Weighted clusters for the transverse-field Ising ferromagnet on the plaquette square lattice, J = (−1, −0.4), h = 2

Spins 1/2 with Pauli matrices X, Y, Z sit on the infinite plaquette square lattice. Its 2D cell has four sites (A1 to A4), and A2(0,−1) is A2 shifted by (0,−1) cells. Each cell's eight bonds form two symmetry classes:
class 1, J₁ = −1: A1–A2, A1–A4, A2–A3, A3–A4 (making squares)
class 2, J₂ = −0.4: A1–A2(0,−1), A1–A4(−1,0), A2–A3(−1,0), A3–A4(0,1) (making squares)
H = Σ J ZᵢZⱼ − h Σ Xᵢ counts each bond once, with h = 2. Bound the ground-state energy per site, e.

Bounds are rounded outwards (lower ones down, upper ones up). Gaps and percentages come from the printed numbers.

Let z₁, z₂ be the means of ⟨ZZ⟩ over each class and x that of ⟨X⟩ over the sites. Then e = −z₁ − 0.4 z₂ − 2x. A site's X term anticommutes with its half of its bonds, of norm 1.4. Their squares add, so e ≥ −√(2² + 1.4²) ≥ −2.4414.

Any state bounds e from above. These repeat a unit along the given cell vectors, perhaps with commuting or disjoint gates on top, so that interval arithmetic can evaluate them on the infinite lattice.
optimized unit | repeated by | e ≤
four unentangled spins | (1,0) (0,1) | −2.1142
four spins with 8 commuting gates exp(−iθSᶻSᶻ), one a bond, in local axes | (1,0) (0,1) | −2.1552
one 16-site cluster | (2,0) (0,2) | −2.1601
one 16-site cluster joined by three 4-site gates | (2,0) (1,−2) | −2.1652

For Anderson's cluster bound, spread one cell's total couplings, −4 for z₁, −1.6 for z₂ and −8 for x, over the matching terms in a cluster, to make an operator W. Averaged over its symmetry copies, ⟨W⟩ = 4e in the ground state, so e ≥ λ/4 for its lowest eigenvalue λ. The weights can be tuned, and other terms added with weights that cancel over equivalent places, since neither changes that average. These are five of 38 clusters tried with tuned weights, each the best trade-off of bound and simplicity in its size range, except III, picked as a weaker contrast:
I, A1 with its four neighbours and one further site: A1, A2, A4, A3, A2(0,−1), A4(−1,0)
II, a class-1 bond with its six neighbours: A1, A2, A3(−1,0), A4(−1,0), A3, A4, A1(0,1), A2(0,−1)
III, a class-2 bond with four of its six neighbours and two further sites: A1, A2(0,−1), A4(−1,0), A3(−1,−1), A4, A3(0,−1), A1(−1,0), A2(−1,−1)
IV, A1 with its four neighbours and five further sites: A1, A2, A4, A3, A2(0,−1), A4(−1,0), A3(−1,0), A3(0,−1), A1(1,0), A1(0,1)
V, A1 with its four neighbours and eight further sites: A1, A2(0,−1), A4(−1,0), A3(−1,−1), A2, A4, A3, A3(−1,0), A3(0,−1), A1(1,0), A1(0,1), A2(1,0), A4(0,1)

The table has certified lower bounds on e, with the number of free weights in brackets. The gap is from a row's best bound to the best trial state's energy, relative to that energy's magnitude, 2.1652.
cluster | sites | bonds by class | equal weights | tuned weights | added pair terms | added three-site terms | gap | seconds
I | 6 | 4+2 | −2.2911 | −2.2198 (4) | −2.2186 (9) | −2.2186 (21) | 2.5% | 0.2
II | 8 | 5+4 | −2.2925 | −2.2034 (7) | −2.2006 (24) | −2.2006 (93) | 1.6% | 2
III | 8 | 4+6 | −2.2813 | −2.2753 (3) | −2.2751 (7) | −2.2751 (16) | 5.1% | 0.3
IV | 10 | 6+6 | −2.2939 | −2.1957 (9) | −2.1909 (47) | not run | 1.2% | 4
V | 13 | 8+10 | −2.2690 | −2.1895 (14) | not run | not run | 1.1% | 9
On V, tuned weights close 77% of the gap from −2.2690. The 6 sites of I beat the 8 of III by 0.0565.

Number the sites of IV from 1 to 10. Each row's terms share its weight evenly.
for | terms | equal weight | mean in a ground state of that W | tuned weight
z₁ | 1–2, 1–3 | −4/3 | 0.620 | −2.5
z₁ | 2–4, 3–4 | −4/3 | 0.596 | −1.4
z₁ | 5–8, 6–7 | −4/3 | 0.448 | −0.1
z₂ | 1–5, 1–6 | −8/15 | 0.355 | −0.7
z₂ | 2–7, 3–8 | −8/15 | 0.351 | −0.5
z₂ | 2–10, 3–9 | −8/15 | 0.223 | −0.4
x | 1 | −0.8 | 0.655 | −2.5
x | 2, 3 | −1.6 | 0.671 | −3.7
x | 4 | −0.8 | 0.709 | −0.9
x | 5, 6 | −1.6 | 0.857 | −0.4
x | 7, 8 | −1.6 | 0.857 | −0.3
x | 9, 10 | −1.6 | 0.972 | −0.2
Equal weights let x be 0.655 on site 1 but 0.972 on the equivalent site 9. Tuning gives these two terms the weights −2.5 and −0.10, and both means become 0.838 in a mixture of the tuned W's lowest states. With these rounded weights, interval Cholesky factorization proves W ≥ −8.7858, so e ≥ −2.1965. The table's −2.1957 comes from a separate certificate, with the weights tuned to seven decimals.

The best lower bound is the table's entry for V with tuned weights, whose certificate isn't printed. So −2.1895 ≤ e ≤ −2.1652, which is 0.0510 to 0.0753 below the unentangled state's −2.1142. Quantum Monte Carlo on 1024 sites at temperature 1/10 gives an uncertified −2.1682 ± 0.0006, 88% of the way from the lower bound to the upper.
uncertified mean | optimum of cluster V | best trial state | difference × coefficient in e
z₁ | 0.3920 | 0.3924 | −0.0004
z₂ | 0.2913 | 0.2766 | 0.0059
x | 0.8404 | 0.8311 | 0.0186
The last column adds up to 0.0241, which differs from cluster V's gap of 0.0243 owing to rounding.

Retuning cluster IV, without added terms, at other values of h gives these bounds, beside its uncertified means:
h | e ≥ | z₁ | z₂ | x
0.5 | −1.4449 | 0.97 | 0.97 | 0.18
1 | −1.5822 | 0.87 | 0.86 | 0.37
1.5 | −1.8261 | 0.65 | 0.62 | 0.62
2.5 | −2.6395 | 0.26 | 0.17 | 0.92
3 | −3.1097 | 0.20 | 0.12 | 0.95
4 | −4.0781 | 0.14 | 0.07 | 0.98
Used as a trial state at another h, the original ground state has energy e + (−x)(h − 2), which can't be below that row's bound. Since e ≤ −2.1652, h = 3 gives x ≤ (−3.1097 + 2.1652)/(−1) ≤ 0.945 and h = 1.5 gives x ≥ (−1.8261 + 2.1652)/0.5 ≥ 0.678.